A particle in a heptomino

A · · ·
B C · ·
D E F G

A to G are unit squares. Bound the lowest eigenvalue λ of the continuum −∇² in the lettered region, with ψ = 0 on its walls. Which shared edges matter most to the lower bound?

Bounds are rounded outwards (lower ones down, upper ones up). Gaps, losses and percentages come from the printed bounds.

Enlarging the region lowers λ, so the enclosing 4×3 box gives λ ≥ π²(1/16 + 1/9) ≥ 1.713. Rounding it into a disc of the same area 7 also lowers it (Faber–Krahn), so λ ≥ 2.4048²π/7 ≥ 2.595. Along a wall-to-wall chord of length ℓ, the kinetic energy is at least π²/ℓ² per unit probability. Summed over the axis-parallel chords through a point, 1/ℓ² is 1/16 + 1/9 = 25/144 in D; 1/16 + 1/4 = 5/16 in E; 1/9 + 1/4 = 13/36 in B; 1/4 + 1/4 = 1/2 in C; 1/16 + 1 = 17/16 in F and G; 1/9 + 1 = 10/9 in A. So λ ≥ 25π²/144 ≥ 1.713.

The inscribed 2×2 rectangle BCDE gives λ ≤ π²/2 ≤ 4.935. A better trial state mixes the normalized ground states of three rectangles, each extended by zero: u₁ on BCDE (2×2, level 4.935), u₂ on DEFG (4×1, level 10.49) and u₃ on ABD (1×3, level 10.97). Where they overlap, (∫uᵢuⱼ, ∫∇uᵢ·∇uⱼ) is (0.360, 1.12) for u₁u₂; (0.486, 1.74) for u₁u₃; (0.0859, 0.148) for u₂u₃. These are rounded to the safe side, and ψ = 10u₁ + u₂ + u₃ has ∫ψ² ≥ 119.0918 and ∫|∇ψ|² ≤ 572.456, so λ ≤ 4.807.

Hersch's method gives each shared edge its own number p, and adds p∫ψ² over that edge to the energy on one side and −p∫ψ² on the other, which changes nothing in total. Each square then separates into intervals with these Robin coefficients at their ends (∞ at walls), and λ is at least the lowest square's level. The table gives each interval's two coefficients and its ground state, with rounded constants and coordinates measured within the square, and adds up the exact levels, each rounded down.

square | x ends: ground state | y ends: ground state | level ≥
A | (∞, ∞): sin(πx) | (−2.4, ∞): sinh(2.36(1−y)) | 9.86 − 5.56 = 4.30
B | (∞, 0.1): sin(1.63x) | (0.2, 2.4): sin(1.25(1−y) + 0.48) | 2.66 + 1.56 = 4.22
C | (−0.1, ∞): sin(1.50(1−x)) | (−0.2, ∞): sin(1.43(1−y)) | 2.26 + 2.05 = 4.31
D | (∞, −0.1): sin(1.50x) | (∞, −0.2): sin(1.43y) | 2.26 + 2.05 = 4.31
E | (0.1, 2.3): sin(1.18(1−x) + 0.47) | (∞, 0.2): sin(1.69y) | 1.39 + 2.85 = 4.24
F | (−2.3, 2.4): sinh(2.30(1−x) + 1.9) | (∞, ∞): sin(πy) | −5.29 + 9.86 = 4.57
G | (−2.4, ∞): sinh(2.36(1−x)) | (∞, ∞): sin(πy) | −5.56 + 9.86 = 4.30

Hence λ ≥ 4.22, set by B. Subdividing tightens this. Each row below uses the optimal p on its grid for the lower bound, and Rayleigh–Ritz with piecewise biquadratic functions for the upper one. Graded parts grow as 1:3:5:… from both ends.

parts per side | numbers p | functions | lower | upper | gap/upper | time
1 | 7 | 15 | 4.27 | 4.59 | 7.0% | 6 ms
2 equal | 42 | 85 | 4.37 | 4.53 | 3.5% | 10 ms
4 equal | 196 | 393 | 4.438 | 4.511 | 1.6% | 30 ms
8 equal | 840 | 1681 | 4.473 | 4.506 | 0.73% | 80 ms
8 graded | 840 | 1681 | 4.487 | 4.503 | 0.36% | 70 ms
16 graded | 3472 | 6945 | 4.4979 | 4.5025 | 0.10% | 0.4 s

The certificate's 4.22 closes 85% of the gap between Faber–Krahn's 2.595 and the upper bound 4.5025.

The undivided squares give 4.277 with optimal p. Here one edge at a time is held at p = 0, a plain Neumann cut, and the others are re-optimized.

edge | size of its best p | λ ≥ | loss
A–B | 2.41 | 3.816 | 0.461
E–F | 2.37 | 3.818 | 0.459
C–E | 0.16 | 4.248 | 0.029
B–C | 0.16 | 4.250 | 0.027
D–E | 0.16 | 4.262 | 0.015
B–D | 0.16 | 4.263 | 0.014
F–G | 2.41 | 4.273 | 0.004